Testing seven moments of three qubits

X, Y, Z are Pauli matrices. Does any state have these means?
  (a) ⟨Z₁⟩ = 0.2, ⟨Z₃⟩ = −0.8, ⟨X₁X₃⟩ = 0, ⟨Z₁X₂⟩ = −0.4, ⟨X₁X₂X₃⟩ = 0.4, ⟨Y₁X₂Y₃⟩ = −0.5, ⟨Z₁X₂Z₃⟩ = 0.4
  (b) ⟨Z₁⟩ = 0, ⟨Z₃⟩ = 0.4, ⟨X₁X₃⟩ = 0.5, ⟨Z₁X₂⟩ = 0.1, ⟨X₁X₂X₃⟩ = −0.9, ⟨Y₁X₂Y₃⟩ = 0.5, ⟨Z₁X₂Z₃⟩ = −0.6
  (c) ⟨Z₁⟩ = 0.6, ⟨Z₃⟩ = 0, ⟨X₁X₃⟩ = −0.6, ⟨Z₁X₂⟩ = 0.2, ⟨X₁X₂X₃⟩ = 0.4, ⟨Y₁X₂Y₃⟩ = −0.5, ⟨Z₁X₂Z₃⟩ = −0.1
  (d) ⟨Z₁⟩ = 0.2, ⟨Z₃⟩ = 0.9, ⟨X₁X₃⟩ = 0.1, ⟨Z₁X₂⟩ = −0.2, ⟨X₁X₂X₃⟩ = 0, ⟨Y₁X₂Y₃⟩ = 0.2, ⟨Z₁X₂Z₃⟩ = −0.7

(a) For A = x₁·Z₁ + x₂·X₂ + x₃·X₁X₃ + x₄·iY₁X₃ + x₅·X₂Z₃ with real x, every state has ⟨A†A⟩ = xᵀMx ≥ 0. Here Mᵢⱼ is the real part of ⟨Oᵢ†Oⱼ⟩, for the operators O in A:
  M₁₁ = 1; M₁₂ = ⟨Z₁X₂⟩; M₁₃ = 0; M₁₄ = ⟨X₁X₃⟩; M₁₅ = ⟨Z₁X₂Z₃⟩
  M₂₂ = 1; M₂₃ = ⟨X₁X₂X₃⟩; M₂₄ = 0; M₂₅ = ⟨Z₃⟩
  M₃₃ = 1; M₃₄ = −⟨Z₁⟩; M₃₅ = 0
  M₄₄ = 1; M₄₅ = −⟨Y₁X₂Y₃⟩
  M₅₅ = 1
With the given numbers, M = [[1, −0.4, 0, 0, 0.4], [−0.4, 1, 0.4, 0, −0.8], [0, 0.4, 1, −0.2, 0], [0, 0, −0.2, 1, 0.5], [0.4, −0.8, 0, 0.5, 1]]. No principal 2 × 2 minor is negative. Completing squares,
  10xᵀMx = (2/5)(5x₁ − 2x₂ + 2x₅)² + (2/5)(2x₂ + 5x₃ − x₄)² + (2/85)(17x₂ + 2x₄ − 16x₅)² + (1/17170)(489x₄ + 202x₅)² − (893/202)x₄².

The squared forms are independent, so a negative coefficient makes xᵀMx negative for some x, and no state has these means. For example, A = 2X₂ − X₁X₃ − iY₁X₃ + 2X₂Z₃ demands 10 − 4⟨X₁X₂X₃⟩ + 8⟨Z₃⟩ − 2⟨Z₁⟩ + 4⟨Y₁X₂Y₃⟩ ≥ 0, but 10 − 4·0.4 + 8·(−0.8) − 2·0.2 + 4·(−0.5) = −0.4.

(b) With the given numbers, M = [[1, 0.1, 0, 0.5, −0.6], [0.1, 1, −0.9, 0, 0.4], [0, −0.9, 1, 0, 0], [0.5, 0, 0, 1, −0.5], [−0.6, 0.4, 0, −0.5, 1]]. Completing squares,
  10xᵀMx = (1/10)(−9x₂ + 10x₃)² + (5/2)(x₁ + 2x₄ − x₅)² + (1/30)(15x₁ + 2x₂ − 7x₅)² + (1/1590)(53x₂ + 134x₅)² − (1438/265)x₅².

No state has these means: A = Z₁ − 2X₂ − 2X₁X₃ + X₂Z₃ demands 10 − 4⟨Z₁X₂⟩ + 2⟨Z₁X₂Z₃⟩ + 8⟨X₁X₂X₃⟩ − 4⟨Z₃⟩ ≥ 0, but 10 − 4·0.1 + 2·(−0.6) + 8·(−0.9) − 4·0.4 = −0.4.

(c) With the given numbers, M = [[1, 0.2, 0, −0.6, −0.1], [0.2, 1, 0.4, 0, 0], [0, 0.4, 1, −0.6, 0], [−0.6, 0, −0.6, 1, 0.5], [−0.1, 0, 0, 0.5, 1]]. Completing squares,
  10xᵀMx = (2/5)(x₁ + 5x₂ + 2x₃)² + (1/10)(−x₁ + 5x₄ + 10x₅)² + (1/30)(−11x₁ − 12x₃ + 15x₄)² + (2/45)(−13x₁ + 9x₃)² − (92/45)x₁².

No state has these means: A = 2Z₁ − X₂ + 2X₁X₃ + 3iY₁X₃ − X₂Z₃ demands 19 − 4⟨Z₁X₂⟩ + 12⟨X₁X₃⟩ − 4⟨Z₁X₂Z₃⟩ − 4⟨X₁X₂X₃⟩ + 2⟨Z₃⟩ − 12⟨Z₁⟩ + 6⟨Y₁X₂Y₃⟩ ≥ 0, but 19 − 4·0.2 + 12·(−0.6) − 4·(−0.1) − 4·0.4 − 12·0.6 + 6·(−0.5) = −0.4.

(d) With the given numbers, M = [[1, −0.2, 0, 0.1, −0.7], [−0.2, 1, 0, 0, 0.9], [0, 0, 1, −0.2, 0], [0.1, 0, −0.2, 1, −0.2], [−0.7, 0.9, 0, −0.2, 1]]. Completing squares,
  10xᵀMx = (2/5)(5x₃ − x₄)² + (1/10)(−2x₁ + 10x₂ + 9x₅)² + (1/190)(−52x₁ − 20x₄ + 19x₅)² + (1/67640)(−425x₁ + 712x₄)² − (5199/712)x₁².

No state has these means: A = Z₁ − 2X₂ + 2X₂Z₃ demands 9 − 4⟨Z₁X₂⟩ + 4⟨Z₁X₂Z₃⟩ − 8⟨Z₃⟩ ≥ 0, but 9 − 4·(−0.2) + 4·(−0.7) − 8·0.9 = −0.2.